Three-index conditions on a few orbitals: H₃NPH⁺, (7e, 7o)

The model geometry is Cs, with these bond lengths in Å: P–N 1.90; N–H1, N–H2 1.03; N–H3 1.03; P–H4 1.42. Angles: H3–N–P 110°, H1–N–P 112°, H4–P–N 90°. Dihedrals: H1–N–P–H4 61°, H3–N–P–H4 180°. H is the Coulomb Hamiltonian of 7 electrons in the 7 natural orbitals of a ²A″ CASSCF/def2-SVP solution, with 9 inner orbitals (7 a′, 2 a″) kept full. This finite model is defined by its integrals in double precision, and its lower bounds say nothing about the continuum.

Orbitals (Cs labels; main atomic weights):
1 (a′): σ(N–H3); N 2p 50%, H3 1s 29%
2 (a′): σ(P–N, P–H4); P 3p 42%, H4 1s 23%, N 2p 22%
3 (a′): σ(P–N, P–H4); N 2p 42%, P 3p 28%
4 (a″): P 3p
5 (a′): σ*(P–N, P–H4); P 3p 43%, H4 1s 16%, N 2p 14%, non-valence 12%
6 (a′): σ*(P–H4); P 3p 49%, H4 1s 33%, non-valence 10%
7 (a′): σ*(N–H3); H3 1s 59%, N 2p 25%

The determinant Φ with occupations |2221000⟩ and unpaired spins up lies at −397.0979 hartree. E is H's lowest doublet eigenvalue, in millihartree (mEh) from there, and −E will be called the correlation energy. On which orbitals must T1 and T2′ be imposed to mend the DQG lower bound?

Energy bounds are rounded outwards (lower ones down, upper ones up). The gaps and percentages that follow come from the printed numbers.

⟨H⟩ is linear in the one- and two-electron density matrices (the moments), so its minimum under conditions that every state obeys is a lower bound, here certified in interval arithmetic. The minimizing moments are called the optimum. With annihilators a, occupations n = a†a and their total N, ⟨B†B⟩ ≥ 0 for any linear combination B of monomials aa (D), a†a† (Q) or a†a (G). For aaa (T1) or a†aa (T2), the three-electron terms cancel in ⟨B†B + BB†⟩ ≥ 0. T2′ is ⟨B†B + CC†⟩ ≥ 0, where C is of type a†aa and B adds single annihilators to it. With S_z = S = 1/2, the sum rules are ⟨X(N↑ − 4)⟩ = ⟨X(N↓ − 3)⟩ = ⟨XS₊⟩ = 0 for X = 1 or a†a.

Full CI (364 ²A″ functions) gives a state Ψ with the leading weights |2221000⟩ 0.965, |2111110⟩ 0.0066, |0221002⟩ 0.0058, |2201200⟩ 0.0031, |2201020⟩ 0.0027, |2021200⟩ 0.0026 and occupations 1.980, 1.978, 1.973, 1.000, 0.026, 0.023, 0.020. Ψ proves E ≤ −60.5658 and is numerically exact, so a lower bound's gap to that is its own slack. DQG gives E ≥ −62.99 in 2.4 s, a gap of 2.4242 mEh, or 4.0% of the correlation energy.

Restricted to k orbitals, T1 and T2′ are matrices with one row for each operator, or C(2k,3) + 2k C(2k,2) + 2k rows. The DQG optimum, with (uncertified) occupations 1.979, 1.976, 1.973, 1.000, 0.026, 0.025, 0.021, violates them by over 10⁻⁵ on 8 of the 21 pairs, 27 of the 35 triples and 35 of the 35 quadruples of orbitals. An eigenvalue is the least value of a condition's mean square over B with coefficients of norm 1. Each line below adds the conditions on one of the most violated sets to DQG, or on all sets of a size at once, as separate matrices.
orbitals | rows | lowest eigenvalue | E ≥ | DQG gap closed
{3,4} | 32 | −0.00058 | −62.98 | 0.4%
{4,6} | 32 | −0.00046 | −62.97 | 0.8%
{2,3,7} | 116 | −0.0012 | −62.98 | 0.4%
{1,3,7} | 116 | −0.00098 | −62.97 | 0.8%
{2,3,5} | 116 | −0.00073 | −62.98 | 0.4%
{2,3,5,6} | 288 | −0.0024 | −62.66 | 14%
{1,2,3,7} | 288 | −0.0018 | −62.69 | 12%
{2,3,6,7} | 288 | −0.0017 | −62.98 | 0.4%
{2,3,5,7} | 288 | −0.0016 | −62.95 | 1.7%
all pairs | 672 | – | −62.96 | 1.2%
all triples | 4060 | – | −62.92 | 2.9%

Now grow the best of those quadruples, 2, 3 [σ(P–N, P–H4)], 5 [σ*(P–N, P–H4)] and 6 [σ*(P–H4)], by adding each time the orbital that exposes the lowest eigenvalue. The DQG optimum violates T1 on the set. Take B₁ = a₆↑a₂↓a₂↑ and B₂ = a₅↑a₃↑a₂↓ (braces are anticommutators).
rounded mean of | Ψ | DQG
{B₁†, B₁} = n₂↑n₂↓n₆↑ + (1−n₂↑)(1−n₂↓)(1−n₆↑) = 1 − n₂↑ − n₂↓ − n₆↑ + n₂↑n₂↓ + n₂↑n₆↑ + n₂↓n₆↑ | 0.0074 | 0.0095
{B₂†, B₂} = n₂↓n₃↑n₅↑ + (1−n₂↓)(1−n₃↑)(1−n₅↑) | 0.0053 | 0.0031
{B₁†, B₂} = −[n₂↓ + (1−n₂↓)]a†₂↑a†₆↑a₅↑a₃↑ = −a†₂↑a†₆↑a₅↑a₃↑ | 0.0055 | 0.0059
In the last column the cross term's size exceeds the Cauchy–Schwarz limit √(0.0095×0.0031) = 0.0054. For B = B₁ − 2B₂, ⟨B†B + BB†⟩ = 0.0095 + 4×0.0031 − 4×0.0059 = −0.0017, against 0.0066 in Ψ.
The DQG optimum violates T2′ on the set. Take B₁ = a†₅↑a₆↓a₂↓ and B₂ = a†₅↑a₅↓a₃↓.
rounded mean of | Ψ | DQG
{B₁†, B₁} = n₂↓(1−n₅↑)n₆↓ + (1−n₂↓)n₅↑(1−n₆↓) = n₅↑ − n₂↓n₅↑ + n₂↓n₆↓ − n₅↑n₆↓ | 0.0081 | 0.0108
{B₂†, B₂} = n₃↓(1−n₅↑)n₅↓ + (1−n₃↓)n₅↑(1−n₅↓) | 0.0048 | 0.0026
{B₁†, B₂} = [(1−n₅↑) + n₅↑]a†₂↓a†₆↓a₅↓a₃↓ = a†₂↓a†₆↓a₅↓a₃↓ | −0.0054 | −0.0058
In the last column the cross term's size exceeds the Cauchy–Schwarz limit √(0.0108×0.0026) = 0.0053. For B = B₁ + 2B₂, ⟨B†B + BB†⟩ = 0.0108 + 4×0.0026 − 4×0.0058 = −0.0020, against 0.0057 in Ψ. With 288 rows on {2,3,5,6} (2.7 s), E ≥ −62.66: 14% of the DQG gap is closed.

Adding orbital 1, 4 or 7 would expose an eigenvalue of −0.0021, −0.00073 or −0.0024, so 7 [σ*(N–H3)] is next. The previous optimum violates T1 on the enlarged set. Take B₁ = a₇↑a₆↑a₃↑, B₂ = a₇↑a₅↑a₂↑ and B₃ = a₆↑a₅↑a₃↑.
rounded mean of | Ψ | optimum
{B₁†, B₁} = n₃↑n₆↑n₇↑ + (1−n₃↑)(1−n₆↑)(1−n₇↑) = 1 − n₃↑ − n₆↑ − n₇↑ + n₃↑n₆↑ + n₃↑n₇↑ + n₆↑n₇↑ | 0.00602 | 0.00557
{B₂†, B₂} = n₂↑n₅↑n₇↑ + (1−n₂↑)(1−n₅↑)(1−n₇↑) | 0.00461 | 0.00528
{B₃†, B₃} = n₃↑n₅↑n₆↑ + (1−n₃↑)(1−n₅↑)(1−n₆↑) | 0.00084 | 0.00042
{B₁†, B₂} = [n₇↑ + (1−n₇↑)]a†₃↑a†₆↑a₅↑a₂↑ = a†₃↑a†₆↑a₅↑a₂↑ | −0.00400 | −0.00379
{B₁†, B₃} = −[n₃↑n₆↑ − (1−n₃↑)(1−n₆↑)]a†₇↑a₅↑ = (1 − n₃↑ − n₆↑)a†₇↑a₅↑ | −0.00118 | −0.00153
{B₂†, B₃} = [n₅↑ + (1−n₅↑)]a†₂↑a†₇↑a₆↑a₃↑ = a†₂↑a†₇↑a₆↑a₃↑ | 0.00046 | 0.00030
For B = 2B₁ + B₂ + 4B₃, the last column gives ⟨B†B + BB†⟩ = 4×0.00557 + 0.00528 + 16×0.00042 − 4×0.00379 − 16×0.00153 + 8×0.00030 = −0.00296, against 0.01093 in Ψ.
The previous optimum violates T2′ on the enlarged set. Take B₁ = n₇↑a₃↑, B₂ = n₇↓a₃↑, B₃ = a†₇↓a₇↑a₂↓ and B₄ = a†₇↓a₇↑a₃↓.
rounded mean of | Ψ | optimum
{B₁†, B₁} = n₃↑n₇↑ + (1−n₃↑)n₇↑ = n₇↑ | 0.01005 | 0.01070
{B₂†, B₂} = n₃↑n₇↓ + (1−n₃↑)n₇↓ | 0.01007 | 0.01068
{B₃†, B₃} = n₂↓n₇↑(1−n₇↓) + (1−n₂↓)(1−n₇↑)n₇↓ | 0.00197 | 0.00139
{B₄†, B₄} = n₃↓n₇↑(1−n₇↓) + (1−n₃↓)(1−n₇↑)n₇↓ | 0.00185 | 0.00094
{B₁†, B₂} = n₃↑n₇↑n₇↓ + (1−n₃↑)n₇↑n₇↓ = n₇↑n₇↓ | 0.00793 | 0.00906
{B₁†, B₃} = a†₇↓a₇↑a₂↓a†₃↑a†₇↑a₇↑ = −a†₃↑a†₇↓a₇↑a₂↓ | −0.00037 | −0.00062
{B₁†, B₄} = a†₇↓a₇↑a₃↓a†₃↑a†₇↑a₇↑ = −a†₃↑a†₇↓a₇↑a₃↓ | −0.00027 | −0.00091
{B₂†, B₃} = a†₃↑a†₇↓a₇↓a†₇↓a₇↑a₂↓ = a†₃↑a†₇↓a₇↑a₂↓ | 0.00037 | 0.00062
{B₂†, B₄} = a†₃↑a†₇↓a₇↓a†₇↓a₇↑a₃↓ = a†₃↑a†₇↓a₇↑a₃↓ | 0.00027 | 0.00091
{B₃†, B₄} = [n₇↑(1−n₇↓) − (1−n₇↑)n₇↓]a†₂↓a₃↓ = (n₇↑ − n₇↓)a†₂↓a₃↓ | −0.00036 | −0.00047
For B = B₁ − B₂ + B₃ + B₄, the last column gives ⟨B†B + BB†⟩ = 0.01070 + 0.01068 + 0.00139 + 0.00094 − 2×0.00906 − 2×0.00062 − 2×0.00091 − 2×0.00062 − 2×0.00091 − 2×0.00047 = −0.00147, against 0.00480 in Ψ. With 580 rows on {2,3,5,6,7} (5.2 s), E ≥ −62.292: 29% of the DQG gap is closed.

Adding orbital 1 or 4 would expose an eigenvalue of −0.0039 or −0.00067, so 1 [σ(N–H3)] is next. The previous optimum violates T1 on the enlarged set. Take B₁ = a₇↓a₃↓a₂↓ and B₂ = a₇↓a₃↓a₁↓.
rounded mean of | Ψ | optimum
{B₁†, B₁} = n₂↓n₃↓n₇↓ + (1−n₂↓)(1−n₃↓)(1−n₇↓) = 1 − n₂↓ − n₃↓ − n₇↓ + n₂↓n₃↓ + n₂↓n₇↓ + n₃↓n₇↓ | 0.0080 | 0.0062
{B₂†, B₂} = n₁↓n₃↓n₇↓ + (1−n₁↓)(1−n₃↓)(1−n₇↓) | 0.0005 | −0.0001
{B₁†, B₂} = [n₃↓n₇↓ − (1−n₃↓)(1−n₇↓)]a†₂↓a₁↓ = −(1 − n₃↓ − n₇↓)a†₂↓a₁↓ | 0.0019 | 0.0015
The last column's −0.0001 for B₂ is already impossible, and the cross term makes it worse. For B = B₁ − 3B₂, ⟨B†B + BB†⟩ = 0.0062 − 9×0.0001 − 6×0.0015 = −0.0037, against 0.0011 in Ψ.
The previous optimum violates T2′ on the enlarged set. Take B₁ = a†₅↑a₇↓a₃↓, B₂ = a†₇↑a₇↓a₃↓ and B₃ = a†₅↑a₇↓a₁↓.
rounded mean of | Ψ | optimum
{B₁†, B₁} = n₃↓(1−n₅↑)n₇↓ + (1−n₃↓)n₅↑(1−n₇↓) = n₅↑ − n₃↓n₅↑ + n₃↓n₇↓ − n₅↑n₇↓ | 0.01308 | 0.01117
{B₂†, B₂} = n₃↓(1−n₇↑)n₇↓ + (1−n₃↓)n₇↑(1−n₇↓) | 0.00240 | 0.00200
{B₃†, B₃} = n₁↓(1−n₅↑)n₇↓ + (1−n₁↓)n₅↑(1−n₇↓) | 0.00156 | 0.00150
{B₁†, B₂} = −[n₃↓n₇↓ − (1−n₃↓)(1−n₇↓)]a†₇↑a₅↑ = (1 − n₃↓ − n₇↓)a†₇↑a₅↑ | −0.00067 | −0.00102
{B₁†, B₃} = [(1−n₅↑)n₇↓ − n₅↑(1−n₇↓)]a†₃↓a₁↓ = −(n₅↑ − n₇↓)a†₃↓a₁↓ | −0.00290 | −0.00277
{B₂†, B₃} = −[n₇↓ + (1−n₇↓)]a†₃↓a†₅↑a₇↑a₁↓ = −a†₃↓a†₅↑a₇↑a₁↓ | −0.00026 | −0.00141
For B = B₁ + 2B₂ + 3B₃, the last column gives ⟨B†B + BB†⟩ = 0.01117 + 4×0.00200 + 9×0.00150 − 4×0.00102 − 6×0.00277 − 12×0.00141 = −0.00495, against 0.01352 in Ψ. With 1,024 rows on {1,2,3,5,6,7} (17 s), E ≥ −60.7040: 94% of the DQG gap is closed.

Orbital 4 [P 3p] comes last. With 1,652 rows on {1,2,3,4,5,6,7} (26 s), E ≥ −60.6354: 97% of the DQG gap is closed, and 0.0696 mEh (0.11% of the correlation energy) is left.

So 6 of the 7 orbitals, with 62% of the rows, bring 97% of what all 7 gain.